Bounds from closed walks for the mass-imbalanced Hubbard model on a chain with four-rings and four sites per cell at n = 1

Spin-½ electrons move on an infinite one-dimensional lattice with sites A, B, C and D in each cell. Each cell's bonds, with the far end's cell offset in brackets, are of four types:
  α: B–C, C–B(1), with t↑ = 1, t↓ = 0.6
  β: B–D, with t↑ = 1, t↓ = 0.6
  γ: B–D(1), D–B(1), with t↑ = 1, t↓ = 0.6
  δ: A–D, with t↑ = 2, t↓ = 1.2
Coordination numbers are 1 for A, 5 for B, 2 for C, and 4 for D.

  H = Σ_bonds [−t↑ T↑_ij − t↓ T↓_ij] + Σ_sites U d_i,

with T↑_ij = c†_i↑ c_j↑ + h.c., T↓_ij = c†_i↓ c_j↓ + h.c., n_i = n_i↑ + n_i↓ and d_i = n_i↑ n_i↓. Here U = 2. There is n = 1 electron per site, with any magnetization, and e is the ground-state energy per site. What do closed walks prove about e and ⟨d⟩?

Bounds are rounded outwards (lower ones down, upper ones up). Gaps come from the printed bounds, as does the percentage after “at least”, which is rounded down.

The Langer–Mattis bound. The lattice is bipartite, with A and B on one side and C and D on the other, so averaging over particle–hole conjugation makes every ⟨n_iσ⟩ = ½. Then b_iσ = (2n_i,−σ − 1)c_iσ has {b, b†} = 1 and ⟨{c, b†}⟩ = 0, so c and b obey Pauli's principle as two orbitals would. Since d = (c†b + b†c)/4 + n_σ/2, H is quadratic in them apart from U/4 per site, and a level ε of the spin-up hopping matrix gives the block [[ε, 0.3125], [0.3125, 0]] for spin up and 0.6 times that for spin down, with U shared in the ratio of the hoppings. Filling the negative levels gives
  e ≥ 0.5 − avg √(0.64ε² + 0.25),
where avg is the mean over that matrix's spectrum. The Fermi sea of the mean hopping in a staggered magnetic field ±Δ has ⟨d_i⟩ = ¼ − m_i², m_i being its staggered shift of ⟨n_i↑⟩. With |U|m² ≥ 2Δm − Δ²/|U|,
  e ≤ 0.5 + Δ²/2 − avg √(0.64ε² + Δ²).

At wave number k the levels solve ε⁴ − (9 + 6 cos k + 2 cos 2k)ε² + 8 + 8 cos k = 0. Let w count the walks of j steps to each site, weighted by the product of their t. Then Σw², averaged over the start, is M_2j = avg ε^2j.
  From A, by j:
    1: 2 on D. Σw² = 4.
    2: 4 on A; 2 on B(−1), B, B(1). Σw² = 28.
    3: 14 on D; 4 on C(−1), D(−1), C, D(1); 2 on C(−2), D(−2), C(1), D(2). Σw² = 276.
    4: 30 on B; 28 on A; 26 on B(−1), B(1); 8 on B(−2), A(−1), A(1), B(2); 4 on A(−2), A(2); 2 on B(−3), B(3). Σw² = 3332.
    5: 138 on D; 80 on D(−1), D(1); 56 on C(−1), C; 44 on D(−2), D(2); 34 on C(−2), C(1); 10 on C(−3), D(−3), C(2), D(3); 2 on C(−4), D(−4), C(3), D(4). Σw² = 44716.
  From B, by j:
    1: 1 on C(−1), D(−1), C, D, D(1). Σw² = 5.
    2: 5 on B; 3 on B(−1), B(1); 2 on A(−1), A, A(1); 1 on B(−2), B(2). Σw² = 57.
    3: 15 on D; 13 on D(−1), D(1); 8 on C(−1), C; 4 on C(−2), D(−2), C(1), D(2); 1 on C(−3), D(−3), C(2), D(3). Σw² = 759.
    4: 57 on B; 44 on B(−1), B(1); 30 on A; 26 on A(−1), A(1); 23 on B(−2), B(2); 8 on A(−2), A(2); 6 on B(−3), B(3); 2 on A(−3), A(3); 1 on B(−4), B(4). Σw² = 10641.
  From C, by j:
    1: 1 on B, B(1). Σw² = 2.
    2: 2 on C, D, D(1); 1 on C(−1), D(−1), C(1), D(2). Σw² = 16.
    3: 8 on B, B(1); 4 on B(−1), A, A(1), B(2); 2 on A(−1), A(2); 1 on B(−2), B(3). Σw² = 202.
    4: 28 on D, D(1); 17 on D(−1), D(2); 16 on C; 12 on C(−1), C(1); 5 on C(−2), D(−2), C(2), D(3); 1 on C(−3), D(−3), C(3), D(4). Σw² = 2794.
    5: 101 on B, B(1); 67 on B(−1), B(2); 56 on A, A(1); 34 on A(−1), A(2); 29 on B(−2), B(3); 10 on A(−2), A(3); 7 on B(−3), B(4); 2 on A(−3), A(4); 1 on B(−4), B(5). Σw² = 39954.
  From D, by j:
    1: 2 on A; 1 on B(−1), B, B(1). Σw² = 7.
    2: 7 on D; 2 on C(−1), D(−1), C, D(1); 1 on C(−2), D(−2), C(1), D(2). Σw² = 69.
    3: 15 on B; 14 on A; 13 on B(−1), B(1); 4 on B(−2), A(−1), A(1), B(2); 2 on A(−2), A(2); 1 on B(−3), B(3). Σw² = 833.
    4: 69 on D; 40 on D(−1), D(1); 28 on C(−1), C; 22 on D(−2), D(2); 17 on C(−2), C(1); 5 on C(−3), D(−3), C(2), D(3); 1 on C(−4), D(−4), C(3), D(4). Σw² = 11179.
Carried on to j = 6, this gives M_2 = (4 + 5 + 2 + 7)/4 = 4.5, M_4 = (28 + 57 + 16 + 69)/4 = 42.5, M_6 = (276 + 759 + 202 + 833)/4 = 517.5, M_8 = (3332 + 10641 + 2794 + 11179)/4 = 6986.5, M_10 = 99054.5 and M_12 = 1442019.5.

In x = ε², the square root has negative even derivatives and positive odd ones. So Gauss's quadrature overestimates its mean, and Radau's, with an extra node at x = 0, underestimates it.
  One Gauss node, at M_2: e ≥ 0.5 − √(0.64 × 4.5 + 0.25) ≥ −1.2692.
  One Radau node, at M_4/M_2 = 85/9 with weight M_2²/M_4 = 81/170, and Δ = 0.6: 0.5 + 0.18 − (89/170) × 0.6 − (81/170)√(0.64 × 85/9 + 0.36) gives e ≤ −0.8399.
More nodes are zeros of the orthogonal polynomials P_(j+1) = εP_j − a_j P_(j−1), with a_j = 4.5, 89/18, 4180/801, 317574/93005, ≈4.0288, ≈3.3946. Numbers marked ≈ are rounded from exact fractions, which the later steps use. An equation with ≈ has rounded coefficients, and the nodes solve the exact one. Each sum is of weight × square root, and its bound is certified from unrounded values.
  Gauss, to M_6: 89x² − 1305x + 2090 = 0 at 1.82990 and 12.83302; 0.75733 × 1.19211 + 0.24267 × 2.90915 ≈ 1.60878, so e ≥ −1.1088.
  Radau, to M_8, Δ = 0.48: 1045x² − 18891x + 58240 = 0 at 3.94297 and 14.13454; 0.30293 × 0.48000 + 0.52521 × 1.65949 + 0.17186 × 3.04574 ≈ 1.54043, so e ≤ −0.9252.
  Gauss, to M_10: x³ − 22.106x² + 114.81x − 94.609 ≈ 0 at 1.01239, 6.32941 and 14.76450; 0.56110 × 0.94759 + 0.30209 × 2.07384 + 0.13681 × 3.11437 ≈ 1.58426, so e ≥ −1.0843.
  Radau, to M_12, Δ = 0.4: x³ − 25.501x² + 176.17x − 283.8 ≈ 0 at 2.31793, 8.13788 and 15.04507; 0.20195 × 0.40000 + 0.48448 × 1.28198 + 0.19410 × 2.31695 + 0.11947 × 3.12871 ≈ 1.52538, so e ≤ −0.9453.
Walks of 16 steps give −1.0794 ≤ e ≤ −0.9560, and of 24 steps give −1.0770 ≤ e ≤ −0.9595, and of 32 steps give −1.0766 ≤ e ≤ −0.9604, in <0.1 s. By Radau's rule the lower formula is at most −1.0763.

Anderson's bound instead spreads one cell of H − μN over equivalent terms of an operator h on the sites B0 C0 A1 B1 D1 B2, numbered from 1, and takes its lowest level over all particle numbers. Sites are named by position, so B1 is site B of cell 1. The best weights, at μ = 1, round to
  h = −0.67 T↓_12 − 0.53 T↓_24 − 0.6 T↓_45 − 0.77 T↓_15 − 0.43 T↓_56 − 1.2 T↓_35 − 1.08 T↑_12 − 0.92 T↑_24 − T↑_45 − 1.27 T↑_15 − 0.73 T↑_56 − 2 T↑_35 + 2 d_3 + 1.64 d_1 + 0.39 d_4 − 0.03 d_6 + 2 d_2 + 2 d_5 − n_3 − 0.82 n_1 − 0.2 n_4 + 0.02 n_6 − n_2 − n_5.
With 0, 1, 2, … electrons the lowest levels are about 0.00, −3.72, −5.87, −7.57, −8.41, −8.616, −8.613, −8.606, −8.41, −7.57, −5.87, −3.72, 0.00. The proved minimum gives e ≥ [−8.6156 + 1 × 4]/4 = −1.1539. A separate certificate, not shown, has less rounded coefficients, and its own minimum over all particle numbers gives −1.1531.
Below, U varies, and the best bounds' gap is relative to |upper bound|.
U | Langer–Mattis | cluster | upper bound | gap
0.5 | −1.3440 | −1.4448 | −1.3270 | 1.3%
1 | −1.2429 | −1.3395 | −1.2030 | 3.3%
2 | −1.0766 | −1.1531 | −0.9604 | 12%
4 | −0.8399 | −0.8702 | −0.6188 | 36%
8 | −0.5685 | −0.5497 | −0.3438 | 60%
The cluster is better at U = 8. At large U the two formulas tend to −5.76/|U| and −2.88/|U|.

At U = 2, a matrix-product state of bond dimension 100 improves the upper bound to −1.0288, so at least 58% of the gap between the two 32-step bounds lies on the upper side. Thus −1.0766 ≤ e ≤ −1.0288. The lower bound comes from walks of 32 steps, by a separate certificate that is not shown. Since e is concave in U with slope ⟨d⟩, the chord to U = 4 gives ⟨d⟩ ≥ (−0.8399 + 1.0288)/2 ≥ 0.094, and that to U = 0.5 gives ⟨d⟩ ≤ (−1.0288 + 1.3440)/1.5 ≤ 0.211. Uncertified, the lower formula's slope is 0.147, and the best trial state has 0.174.